Bounds on the magnetization curve of the spin-1 Heisenberg antiferromagnet on the pendant-spin body-centred cubic lattice, J = (1/2, 1)

Spins 1 sit on the infinite body-centred cubic lattice with one extra site hanging from every site. Its 3D cell has two sites (A, B), and A(1,0,0) is A shifted by (1,0,0) cells. Each cell's five bonds form two symmetry classes:
class 1, J₁ = 1/2: A–A(1,0,0), A–A(0,1,0), A–A(0,0,1), A–A(1,1,1) (making a connected net)
class 2, J₂ = 1: A–B (to the pendant sites, making dimers)
H = Σ J Sᵢ·Sⱼ − h Σ Sᶻᵢ counts each bond once, with ħ = 1. Bound the ground-state energy per site e at every h ≥ 0, and the field h* at which all spins become polarized.

Decimal bounds and ranges are rounded outwards (lower ends down, upper ends up). Gaps come from the rounded bounds.

Let c₁, c₂ be the mean of ⟨S·S⟩ over each class, and m that of ⟨Sᶻ⟩, which by site letter is m = (1/2)m(A) + (1/2)m(B). Then e = c₁ + (1/2)c₂ − hm. A piece with total spin T has Tᶻ ≤ T, so any rising line under its levels, plotted against T, is an operator inequality in Tᶻ. Averaged over the piece's symmetry copies, it holds for these means in any state. S₁, S₂, … are a piece's spins as listed, and a sum of spins shares its letter with its quantum number.

The bond A–A(1,0,0) has levels −2, −1, 1 at T = 0, 1, 2, so c₁ ≥ max[−2, 2m(A) − 2, 4m(A) − 3].
The bond A–B likewise gives c₂ ≥ max[−2, m(A) + m(B) − 2, 2m(A) + 2m(B) − 3].
(a) On the eight-arm star {A, A(1,0,0), A(−1,0,0), A(0,1,0), A(0,−1,0), A(0,0,1), A(0,0,−1), A(1,1,1), A(−1,−1,−1)}, K = S₂+…+S₉ and T = S₁+K give S₁·K = (1/2)T(T+1) − (1/2)K(K+1) − 1. Its lowest level for each T is −2, −3, −4, −5, −6, −7, −8, −9, −1, 8 at T = 0, 1, 2, 3, 4, 5, 6, 7, 8, 9, and Tᶻ averages to 9m(A). So
  8c₁ ≥ max[−9, 72m(A) − 65, 81m(A) − 73].
(b) On the complete bipartite graph of 2 + 4 sites {A, A(1,1,0), A(1,0,0), A(0,1,0), A(0,0,−1), A(1,1,1)}, K = S₁+S₂, L = S₃+S₄+S₅+S₆ and T = K+L give K·L = (1/2)T(T+1) − (1/2)L(L+1) − (1/2)K(K+1). Its lowest level for each T is −6, −8, −10, −7, −3, 2, 8 at T = 0, 1, 2, 3, 4, 5, 6, and Tᶻ averages to 6m(A). So
  8c₁ ≥ max[−10, 18m(A) − 16, 24m(A) − 19, 30m(A) − 23, 36m(A) − 28].

Minimizing e under these, with c₁ ≤ 1, c₂ ≤ 1, |m(A)| ≤ 1 and |m(B)| ≤ 1, gives a broken line:
h | optimal c₁, c₂ | optimal m(A), m(B) | e ≥
0 to 1 | −9/8, −2 | 7/18, −7/18 | −17/8
1 to 2 | −9/8, −1 | 7/18, 11/18 | −13/8 − (1/2)h
2 to 13/2 | −9/8, −2/9 | 7/18, 1 | −89/72 − (25/36)h
13/2 to 8 | −7/8, 0 | 1/2, 1 | −7/8 − (3/4)h
8 to 10 | −1/2, 1/4 | 5/8, 1 | −3/8 − (13/16)h
above 10 | 1, 1 | 1, 1 | 3/2 − h
As e is concave in h, and its slope is at least −1, only the corners need proof, each by a positive combination of the inequalities. For example:
  h = 0: e = (1/2)c₂ + c₁ ≥ −1 − 9/8 = −17/8
  h = 13/2: e = (9/4)(−m(B)) + (1/2)(c₂ − 2m(A) − 2m(B)) + (1/4)(4c₁ − 9m(A)) ≥ −9/4 − 3/2 − 2 = −23/4
  h = 10: e = 4(−m(B)) + (c₁ − 4m(A)) + (1/2)(c₂ − 2m(A) − 2m(B)) ≥ −4 − 3 − 3/2 = −17/2

Trial states give upper bounds. In the cone state the spins have azimuth 0° at A, 180° at B, advancing by 180°, 180° and 180° per cell along the axes, and one polar angle θ. So e ≤ −(3/2) sin²θ + (3/2) cos²θ − h cos θ, which is least at cos θ = (1/6)h, up to 1.
State 1 has all spins up: c₁ = 1, c₂ = 1 and m = 1, so e ≤ 3/2 − h.

The pieces are added one at a time below. Gaps are relative to 1.500, the size of the trial energy at h = 0. The last column is what the inequalities allow once e is at most the trial energy, before that is rounded.
h | e ≥ from bonds | with (a) | with (b) | e ≤ | gap | m over its saturated value
0 | −3.000 | −2.125 | −2.125 | −1.500 (cone) | 42% | ≤ 0.57
2 | −3.500 | −2.625 | −2.625 | −1.833 (cone) | 53% | ≤ 0.84
4 | −4.500 | −4.063 | −4.014 | −2.833 (cone) | 79% | 0.23 to 0.95
6 | −5.500 | −5.500 | −5.403 | −4.500 (state 1) | 60% | 0.47 to 1.00
8 | −7.000 | −7.000 | −6.875 | −6.500 (state 1) | 25% | 0.64 to 1.00

Above h = 10 the lower bound equals the polarized state's energy, so h* ≤ 10. The cone is lower than that state up to h = 6. Small tilts εu, with u = 8, −1 on A, B and reversed with each step along the first, second or third axis, do better. As Σ(uᵢ − uⱼ)² is 1024 and 81 by class, they change a cell's energy by ε²/2 times hΣSᵢuᵢ² − ΣJSᵢSⱼ(uᵢ − uⱼ)² = 65h − 593, which is negative for h < 593/65. So 9.123 ≤ h* ≤ 10.000.